Bounds on BH₂⁵⁺ (line, R = 1 bohr) carried over from other molecules

Two electrons move in the continuum around fixed nuclei: B, H(1) and H(2) lie on a line in that order, with spacing R, where R = 1. In atomic units Ĥ = h₁ + h₂ + 1/r₁₂, with h = −∇²/2 − 5/r_B − 1/r_H(1) − 1/r_H(2). Energies omit the nuclear repulsion, 1/1 + 5/1 + 5/2 = 8.5. The point group is C∞v, of whose rotations about the z axis only multiples of 45° are used to sort the states. How well do certified results for other charges and sizes bound the energy E of its lowest singlet and triplet, with no new integral?

Bounds are rounded outwards (lower ones down, upper ones up), with L/κ and its weighted sum rounded down. Percentages come from the printed numbers.

Let another molecule have the certified lower bound L, and fit on some of these centres when enlarged κ times. Scaling gives κT − ΣZ/r + 1/r₁₂ ≥ L/κ with its charges Z, where T is the kinetic energy. From a library of solved molecules of comparable charge and size, a linear program picks some, with weights w that use no more repulsion than Ĥ has (Σw ≤ 1), and leave a share t = 1 − Σwκ ≥ 0 of T. If charges totalling z are still missing, they and tT are bounded like a hydrogenic atom, which costs z²/t for singlets and 5z²/(8t) for triplets. Then E is at least Σ wL/κ less that cost. Each row names a molecule, its charges and the centres that it is put on, and κ is the first two centres' distance here over that in the molecule (rounded up if irrational).

singlets of diatomics | L | κ | Z at B | Z at H(1) | Z at H(2) | L/κ | w
BH⁴⁺ (5, 1) on B, H(2) | −23.032 | 2/2 = 1 | 5 | 0 | 1 | −23.032 | 1/3
BHe⁵⁺ (5, 2) on B, H(2) | −24.034 | 2/2 = 1 | 5 | 0 | 2 | −24.034 | 1/3
BLi⁶⁺ (5, 3) on B, H(1) | −28.180 | 1/1 = 1 | 5 | 3 | 0 | −28.180 | 1/3
weighted sum |  | 1 | 5 | 1 | 1 | −25.0820 | 1

No charge is missing, so E ≥ −25.0820.

singlets of up to three centres | L | κ | Z at B | Z at H(1) | Z at H(2) | L/κ | w
BHeH⁶⁺ (5, 2, 1) on B, H(1), H(2) | −27.098 | 1/1 = 1 | 5 | 2 | 1 | −27.098 | 0.5
BH⁴⁺ (5, 1) on B, H(2) | −23.032 | 2/2 = 1 | 5 | 0 | 1 | −23.032 | 0.5
weighted sum |  | 1 | 5 | 1 | 1 | −25.0650 | 1

No charge is missing, so E ≥ −25.0650. From above, the library's best singlet trial function for this shape, that of BHeH⁶⁺ (5, 1, 2) on B, H(1), H(2), with κ = 1, has T ≤ 21.958, 1/r₁₂ ≤ 2.806 and Σ1/r ≥ 9.352 at B, 2.037 at H(1) and 1.008 at H(2), so E ≤ 21.958 + (2.806 − 5·9.352 − 2.037 − 1.008) ≤ −25.041.

triplets of diatomics | L | κ | Z at B | Z at H(1) | Z at H(2) | L/κ | w
BeHe⁴⁺ (4, 2) on B, H(1) | −13.829 | 1/1.25 = 0.8 | 4 | 2 | 0 | −17.287 | 5/12
BHe⁵⁺ (5, 2) on B, H(2) | −17.661 | 2/2 = 1 | 5 | 0 | 2 | −17.661 | 5/12
NHe⁷⁺ (7, 2) on B, H(2) | −32.697 | 2/1.5 = 4/3 | 7 | 0 | 2 | −24.523 | 1/12
OHe⁸⁺ (8, 2) on B, H(1) | −46.748 | 1/0.6 = 5/3 | 8 | 2 | 0 | −28.049 | 1/12
weighted sum |  | 1 | 5 | 1 | 1 | −18.9427 | 1

No charge is missing, so E ≥ −18.9427.

triplets of up to three centres | L | κ | Z at B | Z at H(1) | Z at H(2) | L/κ | w
BeH₂⁴⁺ (4, 1, 1) on B, H(1), H(2) | −12.340 | 1/1.25 = 0.8 | 4 | 1 | 1 | −15.425 | 5/7
NHe⁷⁺ (7, 2) on B, H(2) | −32.697 | 2/1.5 = 4/3 | 7 | 0 | 2 | −24.523 | 1/7
OHe⁸⁺ (8, 2) on B, H(1) | −46.748 | 1/0.6 = 5/3 | 8 | 2 | 0 | −28.049 | 1/7
weighted sum |  | 1 | 5 | 1 | 1 | −18.5282 | 1

No charge is missing, so E ≥ −18.5282. From above, the library's best triplet trial function for this shape, that of BeH₂⁴⁺ (4, 1, 1) on B, H(1), H(2), with κ = 0.8, has T ≤ 9.740, 1/r₁₂ ≤ 0.737 and Σ1/r ≥ 4.822 at B, 2.312 at H(1) and 1.214 at H(2), so E ≤ 9.740/0.8² + (0.737 − 5·4.822 − 2.312 − 1.214)/0.8 ≤ −18.405.

Solving this system directly shows the losses. In brackets is each bound's distance from the direct upper bound, relative to the ionization energy (the ion's ground energy, from a separate trial function, less this level's upper bound: −14.006 + 25.048 = 11.042 for ¹Σ⁺, −14.006 + 18.437 = 4.431 for ³Σ⁺):

spin | direct enclosure | direct, without electron repulsion | carried lower bounds | carried upper bound
singlet | [−25.0483304, −25.0483149] | −28.018 (27%) | −25.0820 (0.31%), −25.0650 (0.15%) | −25.041 (0.066%)
triplet | [−18.438279, −18.437950] | −19.445 (23%) | −18.9427 (11%), −18.5282 (2.0%) | −18.405 (0.74%)

The carried bounds alone put the triplet at least 6.5128 above the singlet.